Weighted clusters for the SU(3) Heisenberg model on the honeycomb lattice

SU(3) spins, each with three colours, sit on the infinite honeycomb lattice. Its 2D cell has two sites (A1, A2), and A2(−1,0) is A2 shifted by (−1,0) cells. Each cell's three bonds are equivalent, with J = 1: A1–A2, A1–A2(−1,0), A1–A2(0,−1).
H = Σ J Pᵢⱼ counts each bond once. Pᵢⱼ swaps two sites' colours. Bound the ground-state energy per site, e.

Bounds are rounded outwards (lower ones down, upper ones up), and a tiny safety margin can shift even round values. Unless stated otherwise, gaps and percentages come from the printed numbers.

Let p be the mean of ⟨P⟩ over the bonds. Then e = 1.5 p. The contents of Young diagrams with at most three rows show 3p ≥ −2 on a three-arm star (A1, A2, A2(−1,0), A2(0,−1)). Multiplying by 0.5 gives e ≥ −1.0000.

Any state bounds e from above. These repeat a unit along the given cell vectors, perhaps with commuting or disjoint gates on top, so that interval arithmetic can evaluate them on the infinite lattice.
optimized unit | repeated by | e ≤
two unentangled spins | (1,0) (0,1) | 10⁻⁶
one 6-site cluster | (1,1) (1,−2) | −0.6009
one 10-site and one 8-site cluster joined by four 3-site and three 2-site gates | (4,−5) (1,1) | −0.6073

For Anderson's cluster bound, spread one cell's total coupling, 3 for p, over the matching terms in a cluster, to make an operator W. Averaged over its symmetry copies, ⟨W⟩ = 2e in the ground state, so e ≥ λ/2 for its lowest eigenvalue λ. The weights can be tuned, and other terms added with weights that cancel over equivalent places, since neither changes that average. These are five of 21 clusters tried with tuned weights, each the best trade-off of bound and simplicity in its size range, except II, picked as a weaker contrast:
I, A1 with its three neighbours: A1, A2, A2(−1,0), A2(0,−1)
II, a hexagon: A1, A2, A1(1,0), A2(1,−1), A1(1,−1), A2(0,−1)
III, A1 with two of its three neighbours and four further sites: A1, A2(−1,0), A2(0,−1), A1(1,−1), A1(−1,1), A1(−1,0), A1(0,−1)
IV, A1 with its three neighbours and five further sites: A1, A2, A2(−1,0), A2(0,−1), A1(−1,0), A1(0,−1), A2(−1,−1), A1(1,−1), A1(−1,1)
V, a hexagon with five of its six neighbours: A1, A2, A1(1,0), A2(1,−1), A1(1,−1), A2(0,−1), A1(0,1), A1(0,−1), A1(2,−1), A2(1,0), A2(−1,0)

The table has certified lower bounds on e, with the number of free weights in brackets. The gap is from a row's best bound to the best trial state's energy, relative to 1.1073, that state's depth below the infinite-temperature energy 0.5.
cluster | sites | bonds | equal weights | tuned weights | added pair terms | added three-site terms | gap | seconds
I | 4 | 3 | −1.0001 | none free | none free | none free | 35% | <0.1
II | 6 | 6 | −1.1514 | none free | none free | none free | 49% | <0.1
III | 7 | 6 | −0.9906 | −0.9534 (2) | −0.9307 (6) | −0.8859 (13) | 25% | 0.3
IV | 9 | 9 | −0.9242 | −0.8537 (4) | −0.8409 (15) | −0.8262 (46) | 20% | 2
V | 11 | 11 | −0.9139 | −0.8324 (5) | −0.8180 (24) | not run | 19% | 8
On V, tuned weights close 27% of the gap from −0.9139 and added pair terms 4.7%. The 4 sites of I beat the 6 of II by 0.1513.

Number the sites of V from 1 to 11. Each row's terms share its weight evenly.
for | terms | equal weight | mean in a ground state of that W | tuned weight
p | 1–2, 2–3 | 6/11 | −0.395 | 0.98
p | 1–6, 3–4 | 6/11 | −0.277 | 0.76
p | 1–11, 3–10 | 6/11 | −0.831 | 0.39
p | 2–7 | 3/11 | −0.789 | 0.25
p | 4–5, 5–6 | 6/11 | −0.570 | 0.38
p | 4–9, 6–8 | 6/11 | −0.883 | 0.24
Equal weights let p be −0.883 on 4–9 but −0.277 on the equivalent 1–6. Tuning gives these two terms the weights 0.12 and 0.38, and both means become −0.555 in a mixture of the tuned W's lowest states. For the Young diagrams [5,3,3], [4,4,3], [6,3,2], [5,4,2], [7,2,2], W's lowest levels are −1.6648, −1.6578, −1.6138, −1.6136, −1.4983, and no other sector goes below the least of them. With these rounded weights, interval Cholesky factorization proves W ≥ −1.6649, so e ≥ −0.8325. The table's −0.8324 comes from a separate certificate, with the weights tuned to seven decimals.

That optimum still tells apart operators that the lattice makes equivalent. Added terms equalize the sets (a), (b) and (c) in turn, each the best of up to four tried, using 14 of the 19 further free weights.
set | added terms | mean just before its turn | weight
(a) | P on 1–3 | 0.288 | 0.07
(a) | P on 1–5, 3–5 | 0.324 | −0.014
(a) | P on 1–7, 3–7 | 0.193 | 0.012
(a) | P on 1–8, 3–9 | 0.377 | 0.024
(a) | P on 2–4, 2–6 | 0.279 | 0.046
(a) | P on 2–10, 2–11 | 0.239 | 0.03
(a) | P on 4–6 | 0.277 | −0.047
(a) | P on 4–10, 6–11 | 0.142 | −0.018
(a) | P on 5–8, 5–9 | −0.193 | −0.103
(b) | P on 1–10, 3–11 | 0.447 | 0.055
(b) | P on 2–8, 2–9 | 0.424 | 0.007
(b) | P on 4–7, 6–7 | 0.434 | −0.009
(b) | P on 4–8, 6–9 | 0.373 | −0.065
(b) | P on 5–10, 5–11 | 0.410 | 0.012
(c) | P on 1–9, 3–8 | 0.276 | 0.026
(c) | P on 4–11, 6–10 | 0.243 | −0.016
(c) | P on 5–7 | 0.215 | −0.01
The six earlier weights are now 0.92, 0.696, 0.457, 0.269, 0.376, 0.282. With this rounding, W ≥ −1.6367, so e ≥ −0.8184, a gain of 0.0141. With unrounded weights, the three steps bring 88%, 10% and 2% of the gain. The table's −0.8180 comes from a separate certificate, with all 24 free weights tuned to seven decimals.

The best lower bound is the table's entry for V with added pair terms, whose certificate isn't printed. So −0.8180 ≤ e ≤ −0.6073, which is 0.6073 to 0.8180 below the unentangled state's 0. Diagonalizing 10 sites with periods (2,−3) (1,1) gives an uncertified −0.6495.